Gap at charge neutrality in the continuum model of graphene twisted by 0.9°, with a sublattice mass

Write wave vectors in the basis of two unit moiré reciprocal vectors, the second 60° anticlockwise of the first, so that G has integer entries and K = (1/3, 1/3). In one valley and in meV, layer 1 has 270 σ·p + 15 σz with p = k + G + K, and layer 2 has 270 σ·p + 15 σz with p = k + G − K. Tunnelling from 2 to 1 is T = Σ (70 + 110 σ·n) exp(iq·r), over q = (−1/3, −1/3), (2/3, −1/3), (−1/3, 2/3), where n is q's direction turned anticlockwise by 90°. Number the bands in order as …, −1, 1, …, continuing from the bare cones. Bound Δ = min E₁(k) − max E₋₁(k).

Bounds, including those on ‖W‖ and |k| below, are rounded outwards (lower ones down, upper ones up). Percentages and bounds on Δ come from the printed numbers.

T is 70 times one sum of three phases on its diagonal, and 110 times two others off it, and the three sums' squared sizes add up to 9. So W, which is all of H but the kinetic term, has ‖W‖ ≤ 3√(70² + 110²) + 15 ≤ 407.

H has no lowest level, so a truncated matrix A gives no bound by itself. In the window |E| < 28, and for |k| ≤ 0.578, an omitted wave keeps a margin d = 270(|G ± K| − 0.578) − 407 − 28. If every d is positive, the omitted block of H − E has an inverse between ±1/d, even while W is being switched on. So by the Schur complement, with N states kept, bands −1 and 1 lie between levels N/2 and N/2 + 1 of A − R and the same levels of A + R, where R = Σ W|p⟩⟨p|W/d over the omitted states. A bound counts only if it falls inside the window. Where a coarse search puts the edges:

states | least d | E₋₁ at (1/3, 0), in A | certified | E₁ at (0, 1/3), in A | certified
24 | 270(√(7/3) − 0.578) − 435 ≈ −179 | −5.72 | no bound | 5.72 | no bound
48 | 270(√(13/3) − 0.578) − 435 ≈ −29 | −4.38 | no bound | 4.38 | no bound
108 | 270(√(25/3) − 0.578) − 435 ≈ 188 | −5.17 | [−5.48, −4.86] | 5.17 | [4.86, 5.48]
168 | 270(√(37/3) − 0.578) − 435 ≈ 357 | −5.175 | [−5.182, −5.169] | 5.175 | [5.169, 5.182]
276 | 270(√(61/3) − 0.578) − 435 ≈ 626 | −5.175 | [−5.176, −5.175] | 5.175 | [5.175, 5.176]

In A, E₋₁ is too low with 24 states and too high with 48 states, and E₁ is too low with 48 states and too high with 24 states. Threefold rotations leave 1/3 of the zone, a polygon with corners Γ = (0, 0), M′ = (1/2, −1/2), M = (0, 1/2), K′ = (2/3, −1/3) and K = (1/3, 1/3).

k | bare cones | E₋₁ | E₁
Γ | −156, 156 | [−23.6, −23.5] | [23.5, 23.6]
M′ | −78, 78 | [−7.2, −7.1] | [7.1, 7.2]
K | 0, 0 | [−5.5, −5.4] | [5.4, 5.5]
K′ | 0, 0 | [−5.5, −5.4] | [5.4, 5.5]

A is affine in k. On a triangle, the top Ritz value of A + R in the centre's states up to band −1 is convex, and so greatest at a corner. Six triangles give E₋₁ ≤ 8.7:

corners | top Ritz value there
Γ, M, K | 8.7, −2.2, 5.6
Γ, (1/3, −1/6), (1/6, 1/6) | −9.7, −0.3, −0.3
Γ, M′, K′ | 8.7, −2.2, 5.6
(1/6, 1/6), (1/3, −1/6), K | −4.3, 6.2, 3.8
(1/3, −1/6), (1/2, 0), K | 5.1, −5.9, 5.5
(1/3, −1/6), K′, (1/2, 0) | −1.8, −0.7, −2.2

For E₁, add to A − R a large multiple of the projector on the centre's states up to band −1. By its rank, the least eigenvalue is still at most the level that bounds E₁. That is concave, and so least at a corner. Six triangles give E₁ ≥ −11.4:

corners | least eigenvalue there
Γ, M, K | −11.4, 1.0, −3.9
Γ, (1/3, −1/6), (1/6, 1/6) | 10.7, −1.4, −1.4
Γ, M′, K′ | −11.4, 1.0, −3.9
(1/6, 1/6), (1/3, −1/6), K | 5.0, −4.0, −5.6
(1/3, −1/6), (1/2, 0), K | −2.4, 5.9, −7.1
(1/3, −1/6), K′, (1/2, 0) | 3.1, 0.2, 2.6

Conversely, E₋₁ ≥ −5.04718 at about (0.293, 0) and E₁ ≤ 5.04718 at about (0, 0.293), both found by the bisection below, so Δ ≤ 10.09436. The slack is the distance to that, as a share of its size. Now bisect the worst cell repeatedly, each half keeping its parent's bound if that is better.

triangles | max E₋₁ ≤ | min E₁ ≥ | Δ ≥ | slack | time
6 + 6 | 8.7 | −11.4 | −20.1 | 299% | 1.4 s
24 + 24 | −0.7 | 0.9 | 1.6 | 84% | 7.0 s
100 + 100 | −4.71 | 4.66 | 9.37 | 7.2% | 33 s
400 + 400 | −5.04700 | 5.04699 | 10.09399 | 0.0037% | 140 s

So 10.09399 ≤ Δ ≤ 10.09436 meV. Discarding the cells whose bounds rule them out puts the maximum within 0.007 of (0.293, 0) and the minimum within 0.016 of (0, 0.293), up to symmetry, so the gap is indirect.